Ten spin-polarized electrons on Haldane's sphere at 2l = 21 with gate-screened repulsion

N = 10 spin-polarized electrons share the 22 orbitals of one Landau level on a sphere, a finite shell with l = 21/2. That is the value 2l = 2 N + 1 of the anti-Pfaffian ν = 1/2 state. With n_m the number of pairs of angular momentum 2l − m (m odd), and Haldane's pseudopotentials V_m as coefficients,
H = 0.2562 n₁ + 0.1117 n₃ + 0.0702 n₅ + 0.0513 n₇ + 0.0408 n₉ + 0.0344 n₁₁ + 0.0303 n₁₃ + 0.0276 n₁₅ + 0.0258 n₁₇ + 0.0248 n₁₉ + 0.0244 n₂₁.
These are the rounded values for 1/r − 1/√(r² + 16) (in units of e²/εℓ) in the n = 0 Landau level, with r the chord in magnetic lengths ℓ and radius √(21/2). There is no neutralizing background. Bound the ground-state energy E.

Bounds are rounded outwards (lower ones down, upper ones up), and the certificate's constant down. Gaps come from the printed numbers, and the shares of the excess are rounded to sum to 100%.

The 11 numbers n_m ≥ 0 sum to 45. Spread evenly over the pair states they give 4.176, the mean energy of all 646,646 states. The occupations 1000001111110000001110 of the L_z orbitals give E ≤ 3.612. An unrestricted determinant (0.2 s) gives E ≤ 3.525. The best vector in 16,660 occupation states (0.9 s) gives E ≤ 3.303. Gaps to the best upper bound are given as shares of the 0.873 gained below that mean.

Minimizing ⟨H⟩ over mean n_m, under conditions that every state obeys, bounds E from below. The rank-k density multipole has the square G_k = 10 + 2 Σ R_k(m) n_m ≥ 0, where the 6j symbol in R_k(m) = 22(−1)^m{21/2 21/2 21−m; 21/2 21/2 k} makes it a polynomial in x = (21 − m)(22 − m)/241.5 − 1: R₁ = x, R₂ = (483 x² + 2 x − 161)/320.
With G₁ alone, the minimum 2.372 has n₅ = 105/31 and n₇ ≈ 41.61, where R₁ ≈ 0.126, −0.130 and G₁ = 0. Dually, with rounded multipliers, every V_m ≥ 0.0609 + 0.0736 R₁, and Σ R_k n_m ≥ −5, so E ≥ 45·0.0609 − 5·0.0736 ≥ 2.372.
With G₁ and G₂ alone, the minimum 2.844 has n₃ = 230/57, n₅ ≈ 30.44 and n₂₁ ≈ 10.52, where R₂ ≈ −0.239, −0.478, 1.000 and G₁ = G₂ = 0. Dually, again with rounded multipliers, every V_m ≥ 0.0800 + 0.1036 R₁ + 0.0480 R₂, so E ≥ 45·0.0800 − 5·0.1516 ≥ 2.842.
With G₁, …, G₃ alone, the minimum 3.067 has n₃ ≈ 15.65, n₅ ≈ 10.55, n₁₁ ≈ 2.19 and n₁₃ ≈ 16.61, where R₃ ≈ −0.454, −0.198, 0.420, 0.197 and G₁ = G₂ = G₃ = 0.
With G₁, …, G₄ alone, the minimum 3.080 has n₃ ≈ 16.77, n₅ ≈ 7.82, n₁₁ ≈ 12.91, n₁₃ ≈ 5.21 and n₂₁ ≈ 2.29, where R₄ ≈ −0.180, 0.310, −0.349, −0.421, 1.000 and G₁ = G₂ = G₃ = G₄ = 0.
Each row gives the bound, and the multipole that its minimum violates most, both from unrounded n_m.
conditions | E ≥ | gap | worst multipole | time
G_k, k ≤ 1 | 2.372 | 107% | G₂ = −33 | <1 ms
G_k, k ≤ 2 | 2.844 | 53% | G₁₃ = −30 | <1 ms
G_k, k ≤ 3 | 3.067 | 27% | G₁₂ = −8.9 | 1 ms
G_k, k ≤ 4 | 3.080 | 26% | G₁₁ = −4.1 | 1 ms
G_k, k ≤ 5 | 3.080 | 26% | G₁₁ = −4.1 | 2 ms
G_k, k ≤ 6 | 3.080 | 26% | G₁₁ = −4.1 | 2 ms
G_k, k ≤ 8 | 3.080 | 26% | G₁₀ = −4.7 | 2 ms
G_k, k ≤ 10 | 3.080 | 26% | G₁₁ = −5.7 | 3 ms
G_k, k ≤ 12 | 3.081 | 25% | G₁₉ = −1.2 | 4 ms
G_k, k ≤ 16 | 3.081 | 25% | G₁₉ = −1.2 | 5 ms
G_k, k ≤ 20 | 3.081 | 25% | all ≥ 0 | 9 ms
Onsager's choice, subtracting the potential's own multipole expansion, gives 1.556 (gap 200%).

A rounded certificate for the full linear program subtracts
0.0601 G₁ + 0.0369 G₂ + 0.0148 G₃ + 0.0031 G₄ + 0.0003 G₁₀ + 0.0001 G₁₁ + 0.0002 G₁₉
from H, leaving the constant −1.15500 and pair energies ≥ 0.09412. So E ≥ 45·0.09412 − 1.15500 ≥ 3.080. The best trial state's excess of 0.223 over that sits, by unrounded values, in n₁ (56%), G₃ (18%), G₂ (15%) and G₄ (8%), with the other 3% in smaller terms. The unrounded certificate, which isn't printed, proves the stronger 3.081.

For cubic O, O†O + OO† has no three-body part, so it constrains the n_m too. Its positivity for O = a†a†a† (T1: 27 blocks up to 4×4, 60 ms) gives 3.178 (gap 14%). Adding O = a†a†a (T2: 31 blocks up to 11×11, 0.1 s) gives 3.264 (gap 4.5%). In all, 3.264 ≤ E ≤ 3.303, with the lower bound from the run with T2, whose own certificate isn't printed.

The mean n_m for m ≤ 19 at each optimum, and the structure factor from all the unrounded n_m (uncertified):
m | x | spread evenly | linear program | + T1, T2 | best trial
1 | 0.74 | 7.99 | 0 | 1.97 | 2.32
3 | 0.42 | 7.21 | 16.91 | 12.89 | 12.54
5 | 0.13 | 6.43 | 7.33 | 7.11 | 6.37
7 | −0.13 | 5.65 | 0 | 3.68 | 4.09
9 | −0.35 | 4.87 | 2.36 | 4.25 | 5.14
11 | −0.54 | 4.09 | 9.46 | 5.08 | 5.28
13 | −0.70 | 3.31 | 6.00 | 4.56 | 3.92
15 | −0.83 | 2.53 | 0.85 | 3.11 | 2.51
17 | −0.92 | 1.75 | 0 | 1.62 | 1.61
19 | −0.98 | 0.97 | 1.48 | 0.63 | 1.00
G_k/10 for k = 1, …, 12, linear program: 0, 0, 0, 0, 2.11, 2.72, 0.31, 1.01, 0.38, 0, 0, 0.20.
+ T1, T2: 0.00, 0.07, 0.21, 0.44, 1.73, 1.48, 0.99, 0.67, 0.45, 0.31, 0.26, 0.31.
Best trial: 0.00, 0.09, 0.28, 0.55, 1.41, 1.61, 0.97, 0.65, 0.43, 0.31, 0.28, 0.36.

Adding ⟨H⟩ ≤ 3.303 and extremizing each quantity proves that every ground state has 1.94 ≤ ⟨n₁⟩ ≤ 2.59, 11.17 ≤ ⟨n₃⟩ ≤ 13.90, 8.79 ≤ ⟨G₆⟩ ≤ 22.61 and G₁ ≤ 0.513. As L(L + 1) = 120.75 G₁, its angular momentum is L ≤ 7, out of a possible 60.